⁵²Fe in the s1/2–d3/2–f7/2 shell model with a surface delta force

⁵²Fe is modelled as twelve protons and twelve neutrons outside an inert ²⁸Si core, in the finite basis of the orbits 1s1/2, 0d3/2 and 0f7/2 at ε = 0, 1.3 and 3.6 MeV. They interact only through the surface delta force −4πA δ(Ω₁₂), with all radial integrals set to 1 and A = 0.5 MeV. Bound the ground-state energy E, the lowest of 913 levels.

Bounds are rounded outwards (lower ones down, upper ones up). Gaps come from the printed numbers, and each set of other percentages is rounded to sum to 100%, counting any unlisted rest.

Some diagonal elements of the interaction V, in MeV:
d3/2–d3/2, J = 0…3: −1.00, −0.60, −0.20, −0.60
d3/2–f7/2, J = 2…5: −1.71, −0.57, −0.38, −0.73 (T = 0) and 0, −0.19, 0, −0.61 (T = 1)
f7/2–f7/2, J = 0…7: −2.00, −1.05, −0.48, −0.49, −0.23, −0.47, −0.12, −0.82
Between J = 0 pairs in s1/2, d3/2, f7/2, V ≈ [−0.50, −0.71, −1.00; −0.71, −1.00, −1.41; −1.00, −1.41, −2.00].

Average over all determinants of protons (s1/2)² (d3/2)⁴ (f7/2)⁶, neutrons (s1/2)² (d3/2)⁴ (f7/2)⁶. Pair counts times means of the unrounded V, isospin 0 then 1, are 3·(−0.5000) + 3·(−0.5000) for s1/2–s1/2, 8·(−0.7500) + 24·(−0.2500) for s1/2–d3/2, 12·(−0.7500) + 36·(−0.2500) for s1/2–f7/2, 10·(−0.6000) + 18·(−0.3333) for d3/2–d3/2, 24·(−0.7500) + 72·(−0.2500) for d3/2–f7/2 and 20.25·(−0.6667) + 45.75·(−0.2857) for f7/2–f7/2. With Σε = 53.6, this centroid gives E ≤ −53.97.

H is the sum over 276 pairs of V + (ε₁ + ε₂)/23, whose lowest eigenvalues, with their (J, T), are at least −3.294 (0⁺, 1), −2.099 (1⁺, 0), −1.502 (2⁻, 0) and −1.163 (4⁻, 0). So E ≥ 276·(−3.294) ≥ −909.15.

Minimizing ⟨H⟩ over two-body density matrices that obey necessary conditions gives a lower bound. Coupled to good angular momentum, the matrix has 47 entries. D, Q and G require ⟨O†O⟩ ≥ 0 for O = aa, a†a† and a†a, and T1 and T2 require ⟨O†O + OO†⟩ ≥ 0 for a†a†a† and a†a†a, in blocks labelled by the rank, parity and isospin of O. Where a row's optimum clearly violates a block not yet imposed, one is named.
conditions | blocks, largest size | E ≥ | gap | violated eigenvalue | time
D | 18, 4 | −908.93 | 15473% | G(1⁺, 0): −21 | 30 ms
DQ | 36, 4 | −68.99 | 174% | G(1⁺, 0): −0.39 | 60 ms
DG | 42, 5 | −63.57 | 75% | Q(3⁻, 0): −0.26 | 80 ms
DQG | 60, 5 | −60.30 | 15% | T2(9/2⁻, 1/2): −0.047 | 0.1 s
+T1 | 93, 13 | −60.30 | 15% | T2(9/2⁻, 1/2): −0.047 | 0.2 s
+T2 | 132, 38 | −59.71 | 4.6% | – | 0.8 s
From above, Hartree–Fock (0.2 s) gives −56.29 and diagonalization in the better parity sector (473 states, 0.3 s) gives −59.46. So −59.71 ≤ E ≤ −59.46 MeV, with the lower bound from the +T2 row, whose own certificate isn't printed. Gaps to that upper bound are shares of 5.49 MeV, the trial state's gain below the centroid.

In the trial state, the DQG certificate's squares make up its gap of 0.84 MeV (G 51%, Q 49%). Of its 24 G blocks, these matter most. Listed, from unrounded values, are the lowest eigenvalue at the DQ optimum, the MeV lost if the block is dropped, its squares' value in the trial state, and the main transitions in its leading square.
block | eigenvalue | loss | value | transitions
(0⁺, 1) | 0.12 | 0.33 | 0.004 | 64% f7/2→f7/2, 19% d3/2→d3/2, 17% s1/2→s1/2
(3⁺, 0) | −0.39 | 0.28 | 0.06 | 76% f7/2→f7/2, 24% d3/2→d3/2
(1⁺, 0) | −0.39 | 0.24 | 0.03 | 82% d3/2→d3/2, 15% f7/2→f7/2
(3⁻, 0) | −0.25 | 0.22 | 0.04 | 64% f7/2→s1/2, 20% f7/2→d3/2, 11% s1/2→f7/2
(5⁺, 0) | −0.39 | 0.16 | 0.06 | 100% f7/2→f7/2
(5⁻, 0) | −0.25 | 0.15 | 0.04 | 78% f7/2→d3/2, 22% d3/2→f7/2
(7⁺, 0) | −0.39 | 0.070 | 0.03 | 100% f7/2→f7/2
(1⁺, 1) | 0.00 | 0.035 | 0.14 | 43% f7/2→f7/2, 27% d3/2→d3/2, 12% d3/2→s1/2

The orbits' occupations (uncertified), and the number of pairs in the fullest J = 0 isotriplet, with I the total spin:
optimum | s1/2 | d3/2 | f7/2 | pairs | ⟨I²⟩
DQ | 3.77 | 7.33 | 12.90 | 8.01 | −102.9
DQG | 3.89 | 7.61 | 12.51 | 4.03 | 4.0
+T1 | 3.89 | 7.61 | 12.51 | 4.03 | 4.0
+T2 | 3.89 | 7.64 | 12.47 | 3.89 | 0.6
Hartree–Fock | 4.00 | 8.00 | 12.00 | 3.00 | 14.0
diagonalization | 3.91 | 7.70 | 12.39 | 3.89 | 0

The lowest level of each of these spins, with the same H, has these two lower bounds and upper bound:
I | DQG | +T2 | E ≤
0 | −60.22 | −59.59 | −59.46
2 | −60.30 | −59.58 | −57.80
4 | −60.04 | −59.15 | −57.11
6 | −59.53 | −58.46 | −56.80
8 | −58.61 | −57.49 | −54.60
10 | −56.92 | −56.10 | −54.09
These figures can't order I = 2 against I = 0. Above the I = 0 level, I = 4 lies at 0.31 to 2.48, I = 6 lies at 1.00 to 2.79 and I = 8 lies at 1.97 to 4.99 MeV, and I = 10 lies above it too.